Choosing moments to bound the energy of a seven-site cluster with 12 bonds in the Hubbard model

The seven sites have one orbital each, and the 12 bonds are 1–2–3–4–5, 6–7, 1–3, 1–5, 1–6, 2–4, 2–5, 2–6 and 4–6. The Hamiltonian is H = −t Σ hᵢⱼ + U Σ nᵢ↑nᵢ↓, where hᵢⱼ = Σσ (c†ᵢσ cⱼσ + h.c.) hops along a bond. Here t = 1 and U = 3, so energies are in units of t.

E₀ is the lowest energy of this finite lattice model with five electrons. Which of nine families of constraints raise a lower bound on it most cheaply?

Bounds are rounded outwards (lower ones down, upper ones up). Unless stated otherwise, gaps and percentages come from the printed numbers.

The one-electron levels are −3.802, −0.827, 0 (twice), 0.760, 1.304 and 2.565, so five free electrons leave an open shell, with one in the two orbitals at 0, at a total of −9.26. With the interaction, the best determinant found gives E₀ ≤ −6.9570, and a Lanczos vector of spin 1/2 over 735 determinants gives E₀ ≤ −7.3615. Their difference, 0.4045, serves as the correlation energy.

A ground state chosen with total Sᶻ = ½ makes the matrix ⟨A†B⟩ positive semidefinite for A, B in any list of operators, and has ⟨A†(Σnᵢ − 5)⟩ = ⟨A†(Sᶻ − ½)⟩ = 0, so the least ⟨H⟩ under these conditions is a lower bound. The first list has 1, cᵢσ, nᵢ, nᵢ↑nᵢ↓, cᵢ↑cᵢ↓, the spins Sᵢ and their adjoints. Operators that lead to an impossible sector are set to annihilate the state. Averaging over the four permutations of the sites that preserve H leaves 165 unknown moments, and the bound is −9.2589. No state has the optimal moments found. They make site 7 empty, single and double with probabilities p₀ = 0.000, p₁ = 1.000 and p₂ = 0.000, for which Cauchy–Schwarz limits |⟨h₆₇⟩| to √(8p₁)(√p₀ + √p₂) = 0.00, yet they have 1.80.

At site 3 the equations of motion are
  [c₃↑, H] = −c₁↑ − c₂↑ − c₄↑ + 3n₃↓c₃↑,
  [n₃↓c₃↑, H] = 3n₃↓c₃↑ − (n₃↓c₁↑ − S⁻₃c₁↓ + c†₁↓c₃↑c₃↓) − (n₃↓c₂↑ − S⁻₃c₂↓ + c†₂↓c₃↑c₃↓) − (n₃↓c₄↑ − S⁻₃c₄↓ + c†₄↓c₃↑c₃↓).
They suggest some of these nine candidates, each taken together with adjoints, spin-rotated images and i ↔ j:
- Hubbard operators: nᵢ↓cᵢ↑ on the 7 sites
- bond hops: c†ᵢσ cⱼσ′ on the 12 bonds
- spin-dressed electrons: Sᶻᵢcⱼ↑ + S⁻ᵢcⱼ↓ on the 12 bonds
- pair-dressed holes: c†ⱼ↓cᵢ↑cᵢ↓ on the 12 bonds
- spin-dressed Hubbard operators: Sᶻᵢ(nⱼ↓ − ½)cⱼ↑ + S⁻ᵢ(nⱼ↑ − ½)cⱼ↓ on the 12 bonds
- distant spin dressings: Sᶻᵢcₖ↑ + S⁻ᵢcₖ↓ on the 7 pairs i, k two bonds apart
- two-site density matrices: ρ ⪰ 0 on the 12 bonds
- three-site density matrices: ρ ⪰ 0 on the 22 connected triples
- stationarity conditions: ⟨[H, A†B]⟩ = 0, true of any eigenstate, for A and B of the form cᵢ↑ or nᵢ↓cᵢ↑

Each round tries every candidate left. The table gives the share of the remaining gap that it closes, and in brackets the moments that it adds. Of those that close at least 2% and a third of the round's largest share, the best per added moment is kept. A row ends when its family is kept. We stop after six rounds. Figures for sets whose bounds aren't printed use unrounded values.

candidate | round 1 | round 2 | round 3 | round 4 | round 5 | round 6
Hubbard operators | 67% (68) | 63% (32)
bond hops | 50% (374) | 24% (350) | 14% (350) | 8% (313) | 2% (219) | 2% (219)
spin-dressed electrons | 0% (319) | 15% (283) | 49% (363) | 51% (543)
pair-dressed holes | 47% (259) | 32% (235) | 9% (327) | 4% (486) | 19% (571) | 14% (761)
spin-dressed Hubbard operators | 0% (366) | 13% (330) | 21% (363) | 13% (601) | 25% (600)
distant spin dressings | 0% (155) | 0.3% (155) | 45% (183)
two-site density matrices | 40% (36)
three-site density matrices | 60% (1532) | 34% (1496) | 41% (1470) | 35% (1418) | 28% (1126) | 31% (913)
stationarity conditions | 0% (84) | 1% (72) | 6% (62) | 4% (62) | 3% (62) | 1% (62)

round | added | moments | largest block | seconds for the kept set | E₀ ≥ | gap/correlation energy
1 | two-site density matrices | 201 | 14 | 0.1 | −8.5056 | 283%
2 | Hubbard operators | 233 | 14 | 0.1 | −7.7880 | 105%
3 | distant spin dressings | 416 | 18 | 0.3 | −7.5981 | 58%
4 | spin-dressed electrons | 959 | 30 | 1.3 | −7.4771 | 29%
5 | spin-dressed Hubbard operators | 1559 | 42 | 4.0 | −7.4480 | 21%
6 | three-site density matrices | 2472 | 42 | 15 | −7.4216 | 15%

The distant spin dressings work together with the Hubbard operators: they raise the bound by 0.004 in round 2, but by 0.1899 in round 3. Once the Hubbard operators are in, the gain from pair-dressed holes falls from 0.363 to 0.040. Leaving one family out of the final set multiplies its gap by 1.00 (two-site density matrices), 7.1 (Hubbard operators), 1.91 (distant spin dressings), 1.96 (spin-dressed electrons), 1.39 (spin-dressed Hubbard operators) and 1.44 (three-site density matrices).

Here are some uncertified moments of the optima found, beside the symmetry-averaged trial state's. Spin correlations are left out where the energy needn't fix them yet.

moment | round 1 | round 2 | round 6 | trial state
⟨n₁⟩ | 0.683 | 0.652 | 0.603 | 0.820
⟨n₂⟩ | 0.509 | 0.491 | 0.535 | 0.543
⟨n₃⟩ | 0.724 | 0.782 | 0.724 | 0.472
⟨n₆⟩ | 0.841 | 0.833 | 0.905 | 0.945
⟨n₇⟩ | 0.837 | 0.808 | 0.907 | 0.928
⟨n₁↑n₁↓⟩ | 0.001 | 0.027 | 0.042 | 0.066
⟨n₂↑n₂↓⟩ | 0.003 | 0.040 | 0.047 | 0.048
⟨n₃↑n₃↓⟩ | 0.001 | 0.028 | 0.040 | 0.022
⟨n₆↑n₆↓⟩ | 0.065 | 0.080 | 0.116 | 0.125
⟨n₇↑n₇↓⟩ | 0.064 | 0.045 | 0.075 | 0.082
⟨h₁₂⟩ | 0.850 | 0.831 | 0.846 | 0.803
⟨h₁₃⟩ | 0.611 | 0.606 | 0.606 | 0.613
⟨h₁₆⟩ | 0.605 | 0.604 | 0.509 | 0.464
⟨h₂₃⟩ | 0.704 | 0.736 | 0.758 | 0.817
⟨h₂₆⟩ | 0.769 | 0.596 | 0.584 | 0.582
⟨h₆₇⟩ | 1.388 | 1.246 | 1.394 | 1.456
⟨S₁·S₂⟩ | – | – | −0.087 | −0.094
⟨S₁·S₃⟩ | – | – | −0.068 | −0.049
⟨S₁·S₆⟩ | – | – | −0.039 | −0.034
⟨S₂·S₃⟩ | – | – | −0.075 | −0.074
⟨S₂·S₆⟩ | – | – | −0.044 | −0.044
⟨S₆·S₇⟩ | – | – | −0.409 | −0.456

With the multipliers checked in interval arithmetic, the families kept give −7.4216 ≤ E₀ ≤ −7.3615. For other values of U, here is the bracket with the first list and Hubbard operators, and the share of it that one more family closes.

U | −8 | −2 | 1 | 2 | 4 | 8 | 16
E₀ ≤ | −20.955 | −11.416 | −8.472 | −7.850 | −6.976 | −6.126 | −5.450
E₀ ≥ | −22.329 | −11.833 | −8.581 | −8.218 | −7.827 | −7.354 | −6.854
bond hops | 7% | 20% | 7% | 15% | 16% | 16% | 15%
spin-dressed electrons | 14% | 17% | 55% | 63% | 64% | 62% | 59%
pair-dressed holes | 26% | 30% | 19% | 17% | 10% | 9% | 8%
spin-dressed Hubbard operators | 8% | 6% | 12% | 17% | 20% | 25% | 36%
distant spin dressings | 18% | 30% | 51% | 50% | 48% | 49% | 45%
two-site density matrices | 19% | 22% | 15% | 30% | 32% | 31% | 30%
three-site density matrices | 55% | 60% | 57% | 61% | 60% | 60% | 60%
stationarity conditions | 4% | 2% | 1% | 2% | 4% | 5% | 7%